Quantum bond vibrations in a C₃₀H₁₈²⁻ skeleton with seven six-membered rings

In a Su–Schrieffer–Heeger model without Coulomb terms, 32 π electrons in all, each of spin ½, move on 30 carbon atoms, bonded along 1–2–3–4–5–6–7–8–9–10–11–6, 1–26–25–24–3, 4–30–29–28–27–5, 7–24, 9–15–14–13–12–10, 12–19–18–17–16–13, 17–23–22–21–20–18. The one-electron matrix h has −t on each of the 36 bonds, and each t is the coordinate of its own untruncated oscillator, with the potential (t − 1)²/κ and the quantum ω. In units of an unstrained bond's hopping, κ = 0.5 and ω = 0.05. Enclose the ground energy E, counted from the free oscillators' zero-point energy.

Bounds are rounded outwards (lower ones down, upper ones up), and both terms of a bond's energy are rounded so as to lower it. The tables' gaps come from the printed numbers.

At t = 1, det(x + h) = x³⁰ − 36x²⁸ + 576x²⁶ − 5424x²⁴ + 33560x²² − 144264x²⁰ + 444227x¹⁸ − 995517x¹⁶ + 1632499x¹⁴ − 1952211x¹² + 1681281x¹⁰ − 1018577x⁸ + 417444x⁶ − 108385x⁴ + 15786x² − 961. The occupied Hückel levels are −2.582, −2.422, −2.140, −1.971, −1.796, −1.498, −1.446, −1.310, −1.274, −1.108, −1.066, −0.804, −0.751, −0.578, −0.439, 0.439, which before rounding give −41.493. A Lewis structure that doubles 1–26, 2–3, 4–30, 5–27, 6–11, 7–8, 9–10, 12–19, 13–16, 14–15, 17–23, 18–20, 21–22, 24–25, at t = 1.5, gives E ≤ −14·2.5 = −35.

At any geometry the electrons' energy is at least −tr|X| + 2μ, with X = h − μ, and tr|X| ≤ tr(A + XA⁻¹X)/2 for every matrix A > 0. That is quadratic in the t's, so H lies above a set of softened harmonic oscillators. For μ = 0 and a diagonal A, each atom adds −A/2. A bond gains −ct², with c the mean of 1/A on its two atoms, and its ground energy is −c/(1 − κc) + (ω/2)(√(1 − κc) − 1).
A = 2.1, as in McClelland's bound, gives E ≥ −30·1.05 − 36(0.625 + 0.0032) = −54.1152. Better, take A = 1.9 on the 18 atoms with two bonds and 2.3 on the twelve atoms with three bonds:
ten bonds of type 2–2: c = 10/19, 1 − κc = 14/19, energy −0.7143 − 0.0036
16 bonds of type 2–3: c = 210/437, 1 − κc = 332/437, energy −0.6326 − 0.0033
ten bonds of type 3–3: c = 10/23, 1 − κc = 18/23, energy −0.5556 − 0.0029
So E ≥ −(18·1.9 + 12·2.3)/2 − 10·0.7179 − 16·0.6359 − 10·0.5585 = −53.8384.

From above, relaxing the bonds to t = 1 + κp, with p the bond order, moves the levels to −3.28, −3.08, −2.75, −2.59, −2.32, −1.95, −1.85, −1.70, −1.66, −1.43, −1.38, −1.08, −0.99, −0.79, −0.54, 0.54, at an elastic cost of 6.113. From the unrounded levels, that determinant gives E ≤ −47.590, and mixing in states with one phonon and one electron–hole pair gives E ≤ −47.643 (70 ms). The unrounded levels' HOMO–LUMO gap goes from 0.139 to 0.249. The tables give upper minus lower bound relative to the upper bound's gain over Hückel, here 6.150. The choice A = |X|, with μ at the Fermi level, makes the inequality exact at one geometry. At the relaxed one its diagonal is 1.77, 1.73, 2.01, 2.01, 2.02, 2.00, 2.02, 1.64, 2.05, 2.01, 1.67, 2.02, 2.05, 1.68, 1.68, 1.58, 2.07, 2.06, 1.62, 1.69, 1.75, 1.77, 1.68, 2.01, 1.73, 1.77, 1.72, 1.77, 1.76, 1.73. The first two rows are worked above, and the last bound is a separate certificate with a full matrix A.
A | E ≥ | gap
a number | −54.1152 | 105%
by number of bonds | −53.8384 | 101%
|X| with every t ≈ 1.29 | no bound: the oscillators are unstable | undefined
|X| at the relaxed geometry | no bound: the oscillators are unstable | undefined
optimized (80 ms) | −47.897 | 4.1%

The optimized A leaves frequencies of 0.45 to 0.86 times ω. Against the determinant it loses 0.307, 11% of that in the potential's minimum and 89% in zero-point energy, while the phonon admixture gains 0.053. Uncertified:
bonds | Hückel p | relaxed t | mean t in the lower bound
1–2, 25–26, 29–30 | 0.68 | 1.34 | 1.34
1–26 | 0.64 | 1.32 | 1.31
2–3, 4–30, 24–25 | 0.61 | 1.31 | 1.30
3–4 | 0.42 | 1.20 | 1.21
3–24 | 0.56 | 1.29 | 1.27
4–5 | 0.54 | 1.28 | 1.27
5–6 | 0.46 | 1.22 | 1.22
5–27 | 0.58 | 1.29 | 1.29
6–7 | 0.49 | 1.24 | 1.25
6–11 | 0.60 | 1.30 | 1.30
7–8 | 0.67 | 1.35 | 1.33
7–24 | 0.42 | 1.19 | 1.21
8–9 | 0.53 | 1.25 | 1.27
9–10, 10–12 | 0.46 | 1.22 | 1.23
9–15, 18–20 | 0.60 | 1.31 | 1.29
10–11 | 0.64 | 1.33 | 1.31
12–13 | 0.51 | 1.25 | 1.25
12–19 | 0.62 | 1.33 | 1.31
13–14 | 0.58 | 1.30 | 1.28
13–16 | 0.50 | 1.24 | 1.27
14–15 | 0.60 | 1.29 | 1.32
16–17 | 0.56 | 1.29 | 1.28
17–18 | 0.50 | 1.25 | 1.25
17–23 | 0.56 | 1.28 | 1.28
18–19 | 0.51 | 1.24 | 1.26
20–21 | 0.61 | 1.31 | 1.32
21–22 | 0.67 | 1.33 | 1.32
22–23 | 0.63 | 1.32 | 1.33
27–28 | 0.69 | 1.35 | 1.35
28–29 | 0.63 | 1.31 | 1.31

one change | range of relaxed t | E ≥, relaxed A | E ≥, optimized A | E ≤ | gap
ω = 0.03 | as above | unstable | −47.784 | −47.623 | 2.6%
ω = 0.3 | as above | unstable | −49.016 | −47.850 | 18%
ω = 0.5 | as above | unstable | −49.763 | −47.980 | 27%
ω = 1 | as above | unstable | −51.424 | −48.229 | 47%
κ = 0.1 | 1.04 to 1.07 | −42.789 | −42.785 | −42.723 | 5.0%
κ = 0.2 | 1.08 to 1.14 | −44.081 | −44.068 | −43.953 | 4.7%
κ = 0.3 | 1.12 to 1.21 | −45.371 | −45.347 | −45.183 | 4.4%
κ = 1.2 | 1.41 to 1.88 | unstable | −56.856 | −56.277 | 3.9%
κ = 1.5 | 1.49 to 2.15 | unstable | −60.761 | −59.995 | 4.1%